A Delsarte–Yudin test of the axes through a cyclic code of length 9 and dimension 5 over GF(3) as a ground state of 1/r on ℝP¹⁷

N = 243 undirected axes in ℝ¹⁸ act as classical particles. Two at an angle θ have the distance r = sin θ. The energy E sums 1/r over all 29403 pairs, and E₀ is its minimum. The candidate is the axes through the sequences of length 9 over GF(3) that obey the linear recurrence with characteristic polynomial z⁵ + z⁴ + z³ + 2z² + 2z + 2, with each symbol replaced by a vertex of an equilateral triangle centred at 0 and the whole vector normalized.

Bounds are rounded outwards (lower ones down, upper ones up). Unlike other decimals, differences from a bound (also as percentages) use its printed value.

Words that differ in w places have the inner product 1 − (1/6)w. The code is linear, and listing it gives each word's partners as 6 at w = 3, 54 at w = 4, 66 at w = 6, 108 at w = 7, 8 at w = 9. For axes these inner products are squared.

With t = cos²θ, a pair has f(t) = 1/(1 − t)^(1/2). The zonal polynomials of ℝP¹⁷ are P₁ = (18t − 1)/17, P₂ = (440t² − 120t + 3)/323, P₃ = (4576t³ − 2640t² + 330t − 5)/2261, … Decimals are calculated from unrounded values, and then rounded.
t | partners n | f | P₁ | P₂ | P₃
0 | 66 | 1 | −1/17 | 3/323 | −5/2261
1/36 | 108 | 1.014185 | −1/34 | 1/52326 | 232/235467
1/9 | 54 | 1.06066 | 1/17 | −397/26163 | 3901/1648269
1/4 | 14 | 1.154701 | 7/34 | 1/646 | −16/2261
So E/N = ½ Σ n f = 124.4867. The candidate's structure factors S_k = 1 + Σ n P_k are S₁ = 0, S₂ = 264/323, S₃ = 20129/20349, so it's a 1-design. Any configuration's S_k are sums of squares, and for h = Σ c_k P_k,
2E/N = 243c₀ − h(1) + Σ n (f − h) + Σ_(k≥1) c_k S_k.
A bound needs h ≤ f and c₁, c₂, … ≥ 0.

Interpolating f at its own 0, 1/36, 1/36, 1/9, 1/9, 1/4, 1/4 gives Newton coefficients 1, 0.5106638, 0.3930159, 0.3638045, 0.3554299, 0.4178533, 0.503437, and h = 1.031719 + 0.6065337 P₁ + 0.5116558 P₂ + 0.4413253 P₃ + 0.3271923 P₄ + 0.168494 P₅ + 0.04240375 P₆. It proves E₀/N ≥ 123.789, and misses the candidate by (c₂S₂ + c₃S₃ + c₄S₄ + c₅S₅ + c₆S₆)/2 ≈ 0.698.

In an ideal 2-design, the 242 partners would have Σt = 25/2, Σt² = 41/40. Radau quadrature puts them at 0 and the root of 500t − 41, that is at 0, 0.082, with weights 89.56, 152.44. Let h touch f nearby. The divided differences of f at 0, 1/10, 1/10 are
order 0: 1, 1.054093, 1.054093
order 1: 0.5409255, 0.585607
order 2: 0.4468144
Newton's products expand as
t = 1/18 + (17/18) P₁
t(t − 1/10) = 1/360 + (323/1980) P₁ + (323/440) P₂
So h = 1.031293 + 0.5837635 P₁ + 0.3280024 P₂. The slack f − h = t(t − 1/10)² f⁽³⁾(ξ)/6 is nonnegative, like every derivative of f. Hence E₀/N ≥ (243c₀ − h(1))/2 ≈ (243 × 1.031293 − 1.94306)/2, and
124.330 ≤ E₀/N ≤ 124.487.

These bounds differ by 0.157, which is 45% of the 0.352 saved over random positions. Of the slack, 1.9% comes from t = 1/36, 0.1% from t = 1/9, 12.2% from t = 1/4 and 85.8% from S₂.

Lower degrees give 124.25 (degree 1, contacts at 0.052).